Three lower bounds compared for a quadratic-plus-quartic potential in two dimensions

(a) A particle in two dimensions has H = −∇² + V with V = 9r⁴ − r²/2 (ħ²/2m = 1). E₀ is its lowest energy. Bound E₀ by a solvable potential, by a factorization and by Temple's inequality.
(b) E₀ is its lowest energy with angular momentum ℓ = 3. The rest is as in (a).

Bounds are rounded outwards (lower ones down, upper ones up), and energy variances are rounded up. Gaps, percentages and ratios of misses come from the rounded numbers as printed.

(a) The ground state has no node, so work among radial states. Here ∇²ψ = ψ″ + ψ′/r, with weight r.

The harmonic potential V₀ = 25r²/4 has levels eₙ = (5/2)(4n + 2). Since
  V − V₀ + 81/64 = 9r⁴ − 27r²/4 + 81/64 = 9(r² − 3/8)² ≥ 0
min–max gives E₀ ≥ 5 − 81/64 = 239/64.

For real W(r), integrating ‖ψ′ + Wψ‖² by parts gives H = A†A + U, with A = d/dr + W and U = V + div W − W², where div W = W′ + W/r (it is enough to treat ψ that vanish near r = 0). As A†A ≥ 0, E₀ ≥ inf U, and a number lies under U if the difference can be written with no negative term. With W = kr² + br + a, U = (9 − k²)r⁴ − 2bkr³ − (2ak + b² + 1/2)r² + (3k − 2ab)r + 2b − a² + a/r, and inf U is largest near a = 0.146, b = 1.50 and k = 1.86. For W = 2r² + 7r/5 + 7/40,
  div W = 6r + 14/5 + 7/(40r) and W² = 4r⁴ + 28r³/5 + 133r²/50 + 49r/100 + 49/1600
  U = 5r⁴ − 28r³/5 − 79r²/25 + 551r/100 + 4431/1600 + 7/(40r)
  r(U − 68/15) = 5r⁵ − 28r⁴/5 − 79r³/25 + 551r²/100 − 8467r/4800 + 7/40 = (r − 17/20)²[5r(r − 1/4)² + (27/5)(r − 1/5)² + r/200 + 1/250] + (1/16)(r − 1/2)² + 1799r/480000 + 17/40000 ≥ 0
so E₀ ≥ 68/15 > 4.533.

Let E₁ be the next level in this sector. The harmonic potential V₀ = 16r² has levels eₙ = 4(4n + 2). Since
  V − V₀ + 38/5 = 9r⁴ − 33r²/2 + 38/5 = 9(r² − 11/12)² + 3/80 ≥ 0
min–max gives E₁ ≥ 24 − 38/5 = 82/5. If E₁ ≥ ρ, then (H − E₀)(H − ρ) ≥ 0, so a state of mean energy η < ρ and variance σ² gives Temple's bounds η − σ²/(ρ − η) ≤ E₀ ≤ η.

For ψ = (1 + 5r²/3)φ with φ = e^(−5r²/2), (H − 5)ψ = (15r⁶ − 67r⁴/2 + 97r²/6 − 5/3)φ. Averaging over the normalized φ², ⟨rⁿ⁺²⟩/⟨rⁿ⟩ = (n + 2)/10, so ⟨r²⟩ = 1/5, ⟨r⁴⟩ = 2/25, ⟨r⁶⟩ = 6/125, ⟨r⁸⟩ = 24/625, ⟨r¹⁰⟩ = 24/625 and ⟨r¹²⟩ = 144/3125. Then
  ‖ψ‖² = ⟨25r⁴/9 + 10r²/3 + 1⟩ = 2/9 + 2/3 + 1 = 17/9
  (ψ, (H − 5)ψ) = ⟨25r⁸ − 245r⁶/6 − 59r⁴/9 + 241r²/18 − 5/3⟩ = 24/25 − 49/25 − 118/225 + 241/90 − 5/3 = −77/150
  ‖(H − 5)ψ‖² = ⟨225r¹² − 1005r¹⁰ + 6429r⁸/4 − 6799r⁶/6 + 13429r⁴/36 − 485r²/9 + 25/9⟩ = 1296/125 − 4824/125 + 38574/625 − 6799/125 + 13429/450 − 97/9 + 25/9 = 10627/11250
so η = 5 + (−77/150)/(17/9) = 4019/850 and σ² = (10627/11250)/(17/9) − (231/850)² < 0.427. Thus E₀ ≥ 4019/850 − 0.427/(82/5 − 4019/850) > 4.691.

So 4.691 ≤ E₀ ≤ 4.729, a gap of 0.80% of the zero-point energy (4.73). Numerically (uncertified) E₀ ≈ 4.7195. On the same scale the lower bounds 3.734, 4.533 and 4.691 miss it by 21%, 3.9% and 0.60%, and the upper by 0.20%. Here Temple's inequality comes 0.1865/0.0285 ≈ 6.5 times closer than the factorization.

(b) Writing ψ = r³e^(3iθ)f(r) makes f a radial function in 8 dimensions, with ∇²f = f″ + 7f′/r and weight r⁷.

The harmonic potential V₀ = 16r² has levels eₙ = 4(4n + 8). Since
  V − V₀ + 38/5 = 9r⁴ − 33r²/2 + 38/5 = 9(r² − 11/12)² + 3/80 ≥ 0
min–max gives E₀ ≥ 32 − 38/5 = 122/5.

For real W(r), integrating ‖f′ + Wf‖² by parts gives H = A†A + U, with A = d/dr + W and U = V + div W − W², where div W = W′ + 7W/r (it is enough to treat f that vanish near r = 0). With W = br² + a, U = (9 − b²)r⁴ − (2ab + 1/2)r² + 9br − a² + 7a/r, and inf U is largest near a = 1.37 and b = 2.95. For W = 35r²/12 + 17/12,
  div W = 105r/4 + 119/(12r) and W² = 1225r⁴/144 + 595r²/72 + 289/144
  U = 71r⁴/144 − 631r²/72 + 105r/4 − 289/144 + 119/(12r)
  r(U − 129/5) = 71r⁵/144 − 631r³/72 + 105r²/4 − 20021r/720 + 119/12 = (r − 1)²[(r − 2)²(71r/144 + 47/24) + (r − 3/4)² + 11r/144 + 67/360] + (169/80)(r − 31/39)² ≥ 0
so E₀ ≥ 129/5 = 25.8.

The harmonic potential V₀ = 25r² has levels eₙ = 5(4n + 8). Since
  V − V₀ + 145/8 = 9r⁴ − 51r²/2 + 145/8 = 9(r² − 17/12)² + 1/16 ≥ 0
min–max gives E₁ ≥ 60 − 145/8 = 335/8.

For f = φ = e^(−9r²/4), (H − 36)f = (9r⁴ − 83r²/4)φ. Averaging over the normalized φ², ⟨rⁿ⁺²⟩/⟨rⁿ⟩ = (n + 8)/9, so ⟨r²⟩ = 8/9, ⟨r⁴⟩ = 80/81, ⟨r⁶⟩ = 320/243 and ⟨r⁸⟩ = 4480/2187. Then
  (f, (H − 36)f) = ⟨9r⁴ − 83r²/4⟩ = 80/9 − 166/9 = −86/9
  ‖(H − 36)f‖² = ⟨81r⁸ − 747r⁶/2 + 6889r⁴/16⟩ = 4480/27 − 13280/27 + 34445/81 = 8045/81
so η = 36 − 86/9 = 238/9 and σ² = 8045/81 − (86/9)² = 649/81. Thus E₀ ≥ 238/9 − (649/81)/(335/8 − 238/9) = 23566/909 > 25.92.

So 25.92 ≤ E₀ ≤ 26.45, a gap of 2.0% of the height above the bottom of the well (26.3). Numerically (uncertified) E₀ ≈ 26.260. On the same scale the lower bounds 24.40, 25.80 and 25.92 miss it by 7.1%, 1.7% and 1.3%, and the upper by 0.72%. Here Temple's inequality comes 0.46/0.34 ≈ 1.4 times closer than the factorization.